A particle in a polyiamond of 16 triangles

·· ·· ·· ▲A ▼B ▲C ▼D ▲E
·· ▼F ▲G ▼H ▲I ▼J ·· ··
▼K ▲L ▼M ▲N ▼O ·· ·· ··
·· ·· ·· ▼P ·· ·· ·· ··

These equilateral triangles of side 1 are joined along their common edges. Bound the lowest eigenvalue λ₁ of the continuum −∇² with hard walls. How much must be known about the higher levels?

Bounds are rounded outwards (lower ones down, upper ones up), and the tabulated levels μ are rounded down and Ritz values up. Gaps come from the printed bounds.

The area is 4√3, so Faber–Krahn gives λ₁ ≥ 2.622. Along the three lattice directions, chord lengths ℓ are at most (4, 3, 3) in N; (3, 3, 3) in G and M; (4, 3, 2) in C, I, J and O. Each chord costs at least π²/ℓ², |∇ψ|² is 2/3 of the three squared derivatives' sum, and no triangle, listed or not, has a smaller Σ1/ℓ² than the first, so λ₁ ≥ (2π²/3)(1/16 + 1/9 + 1/9) ≥ 1.873.

Crouzeix–Raviart functions are linear on each triangle and match only at edge midpoints. Their lowest level μ obeys μu = 16u − 4s, where s sums u over the other edges of an edge's two triangles. By Collatz–Wielandt, the largest s/u for any positive u on the 17 inner edges bounds μ from below:

edge | u | s | s/u ≤
AB | 29 | 67 + 26 = 93 | 3.207
AH | 67 | 29 + 96 + 89 = 214 | 3.195
BC | 26 | 29 + 21 + 33 = 83 | 3.193
CD | 21 | 26 + 33 + 7 = 66 | 3.143
CJ | 33 | 26 + 21 + 58 = 105 | 3.182
DE | 7 | 21 | 3.000
FG | 59 | 96 + 92 = 188 | 3.187
GH | 96 | 67 + 59 + 92 + 89 = 307 | 3.198
GM | 92 | 59 + 96 + 60 + 79 = 294 | 3.196
HI | 89 | 67 + 96 + 58 + 64 = 285 | 3.203
IJ | 58 | 33 + 89 + 64 = 186 | 3.207
IO | 64 | 89 + 58 + 58 = 205 | 3.204
KL | 19 | 60 | 3.158
LM | 60 | 92 + 19 + 79 = 190 | 3.167
MN | 79 | 92 + 60 + 58 + 43 = 253 | 3.203
NO | 58 | 64 + 79 + 43 = 186 | 3.207
NP | 43 | 79 + 58 = 137 | 3.187

So μ ≥ 16 − 4×93/29 = 92/29, from AB, IJ and NO. Liu's bound 1/λ₁ ≤ 1/μ + (0.1893h)² allows for what such functions miss on triangles of side h. With h = 1 it gives λ₁ ≥ 2.848. From above, take a continuous piecewise linear ψ with these values on the lattice with h = 1/2, where dots lie on the wall:

                 ·   ·   ·   ·   ·
               ·   8   8   4   1   ·
     ·   ·   ·  13  16   9   ·   ·   ·
       ·   6  16  20  13   ·
 ·   ·   ·  13  19  14   ·
   ·   1   6  12  11   ·
     ·   ·   ·   5   ·
               ·   ·
                 ·

With Σψ² = 2565 and Σψψ′ = 5804 over neighbouring pairs, λ₁ ≤ 32(7695 − 5804)/(7695 + 5804) ≤ 4.483. On finer meshes, the same two methods give:

h | edges | μ | lower | upper | gap/upper | time
1/2 | 82 | 3.754 | 3.631 | 4.480 | 19% | 6 ms
1/4 | 356 | 3.930 | 3.895 | 4.160 | 6.4% | 10 ms
1/8 | 1480 | 3.989 | 3.980 | 4.068 | 2.2% | 20 ms
1/16 | 6032 | 4.0107 | 4.008 | 4.039 | 0.77% | 0.2 s (also bounding λ₂ to λ₅)

The finest mesh also proves λ₂ ≥ ρ = 7.14. For a normalized trial state u of energy Λ < ρ and a field σ with div σ = −Λu, let η² = ∫|σ − ∇u|². Lehmann–Goerisch gives 1/λ₁ ≤ 1/Λ + ρη²/(Λ²(ρ − Λ)).

degree | triangles | η² | lower | upper Λ | gap/upper | time
2 | 64 | 0.046 | 3.95 | 4.06 | 2.7% | 8 ms
4 | 64 | 0.0103 | 4.006 | 4.030 | 0.60% | 10 ms
2 | 144, graded | 0.0089 | 4.011 | 4.032 | 0.52% | 10 ms
4 | 224, graded | 5.1×10⁻⁵ | 4.02310 | 4.023225 | 0.0031% | 20 ms

Keep degree 4 without grading, whose lowest Ritz values are 4.030, 7.187, 11.85 and 12.35. With n states, ρ must bound level n + 1 and exceed the n-th of these.

n | source of ρ | ρ | λ₁ ≥ | gap/4.030
1 | two equal discs (Krahn–Szegő) | 5.24 | 3.985 | 1.1%
1 | h = 1/2 | 6.26 | 4.001 | 0.72%
1 | h = 1/4 | 6.88 | 4.005 | 0.62%
1 | h = 1/16 | 7.14 | 4.006 | 0.60%
2 | h = 1/16 | 11.7 | 4.013 | 0.42%
4 | h = 1/16 | 15.7 | 4.015 | 0.37%